Stark shift of phenyl isocyanate at 30 kV/cm

Treat phenyl isocyanate (SMILES O=C=Nc1ccccc1), with the dihedral C–C–N–C near 0°, as a rigid rotor with principal axes a, b and c, ignoring nuclear spin and any torsion or inversion (whose tunnelling can average away a component of a real dipole). Its calculated dipole (B3LYP/def2-SVPD) is 2.68 D along the a axis and 0.13 D along the b axis. With no angular momentum about the field, a state is a function of the field's direction n = (x, y, z) in the frame (a, b, c). In GHz, with its rounded rotational constants, a coupling of 0.5034 per D·kV/cm and L = −i n×∇ on the unit sphere,

H = 5.38 L_x² + 0.929 L_y² + 0.792 L_z² − 40.5x − 2y.

Bound its lowest eigenvalue E, and how well 30 kV/cm orients the dipole. All claims are about this model, not about experiment.

Bounds, including derived ones and any figure marked "at least", are rounded outwards (lower ones down, upper ones up), and the field term's minimum is rounded down. Gaps and percentages come from the printed bounds.

The field term alone gives E ≥ −40.5494. To use the kinetic energy, take Barta's bound E ≥ min Hψ/ψ with ψ = exp(k·n). The linear part of this local energy is (1.721k_x − 40.5)x + (6.172k_y − 2)y, when k_z = 0, and the rest is −5.38(n×k)_x² − 0.929(n×k)_y² − 0.792(n×k)_z². Cancelling the linear part, with k ≈ (23.5, 0.324, 0), proves E ≥ −516, worse than before. The better choice k = (4.4, 0.14, 0) has

Hψ/ψ ≈ −32.9276x − 1.1359y − 0.0155x² + 0.9757xy − 15.3331y² − 18.0909z².

Add 18.091(x² + y² + z² − 1), which is zero, and complete the squares:

18.08(x + 0.02699y − 0.9108)² + 2.745(y − 0.04503)² + 0.000112z² − 33.0924.

Done in exact fractions, this gives E ≥ −33.093.

From above, k = (4.84, 0.16, 0) has |⟨n⟩| = coth 2|k| − 1/(2|k|) = 0.89675062, with |k| = 4.8426439, and energy (0.89675062/4.8426439)(0.8605·4.84² + 3.086·0.16² − 40.5·4.84 − 2·0.16). Hence E ≤ −32.6104.

For a convergent ladder, keep the spherical harmonics up to J, and within the rest replace the field term by its minimum, about −40.5494. That lowers H and leaves only shell J + 1 coupled; higher shells lie above 0.792(J + 2)(J + 3) − 40.5494. At J = 0 the coupled levels solve E = −40.5²/[3(−38.83 − E)] − 2²/[3(−34.38 − E)], the rest of shell 1 lies at −34.24, and the bound is the least of all these.

J | lower | Ritz (upper) | gap/|E| | time
0 | −50 | 0 | 153% | 5 ms
1 | −48 | −22 | 80% | 4 ms
2 | −43 | −29 | 43% | 6 ms
3 | −37.3 | −31.7 | 17% | 7 ms
4 | −33.26 | −32.45 | 2.5% | 7 ms
5 | −32.659 | −32.596 | 0.19% | 10 ms
6 | −32.6210 | −32.6168 | 0.013% | 10 ms
7 | −32.61891 | −32.61869 | 0.00067% | 20 ms
8 | −32.618818 | −32.618809 | 2.8×10⁻⁵% | 20 ms
9 | −32.618815 | −32.618814 | 3.1×10⁻⁶% | 30 ms

So the exponentials miss E by 1.5% from below and 0.026% from above, and the ladder passes them at J = 5 and J = 6. Second-order perturbation theory, −(40.5²/1.721 + 2²/6.172)/3 = −318, is too low by at least 280. Harmonic libration about the field, with quanta 8.014 and 8.730, gives half their sum less 40.5494, or −32.18, too high by at least 0.43. Taken alone, the dipole along a gives [−32.590, −32.589] and the dipole along b gives [−0.21173, −0.21172]; their sum is too low by at least 0.18.

E is concave in the field, and its slope against the relative field is −√(40.5² + 2²)⟨cos⟩, for the angle between dipole and field. At 29.7 and 30.3 kV/cm it is at least −32.25532 and −32.98253, against at most −32.61881 midway. So (−32.25532 + 32.61881)/0.01 ≤ √(40.5² + 2²)⟨cos⟩ ≤ (−32.61881 + 32.98253)/0.01, and for phenyl isocyanate ⟨cos⟩ lies in [0.89641, 0.89699]. The last Ritz state has ⟨n⟩ = (0.896, 0.029, 0), uncertified, for a dipole along (0.999, 0.049, 0). The next eigenvalue of this H, 1.721 above E without a field, lies in [−20.11493, −20.11491] by the last row's matrices, which is 12.5038 to 12.5040 above it.

Gaps and ratios use the printed bounds unless stated. Intermediate decimals and uncertified values are each rounded from full precision. The comparisons with E use the table's best bounds, which are tighter than the worked exponentials'.